Three qubits on a triangle with antisymmetric exchange, and one mode with transverse coupling

With Pauli matrices X, Y, Z and an untruncated oscillator a, in units of a's quantum,
H = 0.5(Z₁ + Z₂ + Z₃) + 0.25(X₁Z₂ − Z₁X₂ − X₁Z₃ + Z₁X₃ + X₂Z₃ − Z₂X₃) + a†a + 0.6(X₁ − X₃)(a + a†).
Bound the ground energy E from below, by sums of squares and by constraints on the ground state's moments.

Bounds are rounded outwards (lower ones down, upper ones up). Gaps and percentages come from the printed numbers, unless stated otherwise.

H is real. A Ritz state with up to 16 quanta gives E ≤ −2.51409433, which is S ≈ 1.01 below the uncoupled level at −1.500. Dropping the square A†A with A = 0.6(X₁ − X₃) + a leaves −0.72 + 0.5(Z₁ + Z₂ + Z₃) + 0.25(X₁Z₂ − Z₁X₂ − X₁Z₃ + Z₁X₃ + X₂Z₃ − Z₂X₃) + 0.72X₁X₃, so E ≥ −2.5763, a gap of 0.062 S.

Any other squares A†A may be dropped too, if what remains acts on the qubits alone. Letting A combine a, a† and qubit operators of the same symmetry gives −2.5207, closing 89% of that gap. Further terms in A, the best pair first, with the runners-up in brackets:
X₁X₃a and X₁X₃a†: −2.51444, 99% closed (in their place, the pair with X₁Z₂X₃a would reach about −2.51444 and that with X₁a −2.51468).
X₁a and X₁a†: −2.514181, 99.9% closed (in their place, the pair with X₃a would reach about −2.514181 and that with X₁Z₂a −2.514181).

Allowing every A that is linear in the oscillator is the same as minimizing ⟨H⟩ over moments of degree 2 with all ⟨A†A⟩ ≥ 0, and gives −2.5140969. An eigenstate also has ⟨[H, O]⟩ = 0, which that optimum violates. Of the most violated cases, these four gain most, with shares from unrounded bounds:
[H, Y₂Y₃a] = −0.6iY₂Z₃ − 0.6X₁Y₂Y₃ − i(X₂Y₃a + Y₂X₃a) − Y₂Y₃a − 0.5i(X₁X₂Y₃a − X₁Y₂X₃a − Z₁Y₂Z₃a + Z₁Z₂Y₃a) − 1.2i(Y₂Z₃a² + Y₂Z₃a†a) has the mean −0.0011. Imposed alone, it closes 6.6% of what is left.
[H, Y₁Y₂a] = 0.6iZ₁Y₂ + 0.6Y₁Y₂X₃ − i(X₁Y₂a + Y₁X₂a) − Y₁Y₂a − 0.5i(X₁Y₂X₃a − Y₁X₂X₃a − Y₁Z₂Z₃a + Z₁Y₂Z₃a) + 1.2i(Z₁Y₂a² + Z₁Y₂a†a) has the mean −0.0011. Imposed alone, it closes 6.6% of what is left.
[H, X₁X₂Z₃a] = −0.6X₂Z₃ + 0.6iX₁X₂Y₃ − 0.5i(Y₁Z₃a − Y₂Z₃a) − X₁X₂Z₃a + i(X₁Y₂Z₃a + Y₁X₂Z₃a) + 1.2i(X₁X₂Y₃a² + X₁X₂Y₃a†a) has the mean −0.0011. Imposed alone, it closes 6.4% of what is left.
[H, Z₁X₂X₃a] = 0.6Z₁X₂ − 0.6iY₁X₂X₃ − 0.5i(Z₁Y₂a − Z₁Y₃a) − Z₁X₂X₃a + i(Z₁X₂Y₃a + Z₁Y₂X₃a) − 1.2i(Y₁X₂X₃a² + Y₁X₂X₃a†a) has the mean −0.0011. Imposed alone, it closes 6.4% of what is left.
A ground state has ⟨O†[H, O]⟩ ≥ 0 as well, since O cannot lower its energy. One case limits the fourth moment:
O = a²: ⟨1.2(X₁a†²a − X₃a†²a) + 2a†²a²⟩ ≤ 0.

In the table O runs over the products whose commutator fits the degree, and ⟨Oᵢ†[H, Oⱼ]⟩ is a positive matrix. A row keeps the bound from a subset of its constraints if that came out higher.
constraints | moments | lower bound | gap/S | time
degree 2: squares | 199 | −2.5140969 | 2.5e-6 | 40 ms
and [H, O] | 199 | −2.51409440 | 6.9e-8 | 70 ms
and O†[H, O] | 199 | −2.51409440* | 6.9e-8 | 0.9 s
degree 4: squares alone | 491 | −2.5140969 | 2.5e-6 | 0.6 s
and O†[H, O] for O = a² | 491 | −2.5140961 | 1.8e-6 | 0.7 s
and [H, O] | 491 | −2.51409436 | 3.0e-8 | 1 s
and O†[H, O] | 491 | −2.51409436* | 3.0e-8 | 20 s
*Proved, but the solver was too inaccurate to tell whether these constraints give more.
Squares of degree 4 alone gain nothing, as their quartic terms cannot cancel. The solver's residuals are bounded with the ground state's ‖aᵏψ‖ ≤ 1.2ᵏ, which follows from taking those powers for O. Maximizing ⟨H⟩ under the last row's constraints gives E ≤ −2.51397 with no trial state.

With ⟨H⟩ held below the Ritz bound, the sixth row encloses these moments of the equal mixture of ground states:
moment | first row's optimum (uncertified) | proved
⟨Z₁⟩ | −0.182 | [−0.1822, −0.1821]
⟨Z₂⟩ | −0.986 | [−0.9859, −0.9858]
⟨Z₃⟩ | −0.182 | [−0.1822, −0.1821]
⟨X₁Z₂⟩ | −0.971 | [−0.9708, −0.9706]
⟨Z₁X₂⟩ | 0.111 | [0.1114, 0.1115]
⟨X₁Z₃⟩ | −0.169 | [−0.1695, −0.1694]
⟨Z₁X₃⟩ | 0.169 | [0.1694, 0.1695]
⟨X₂Z₃⟩ | −0.111 | [−0.1115, −0.1114]
⟨Z₂X₃⟩ | 0.971 | [0.9706, 0.9708]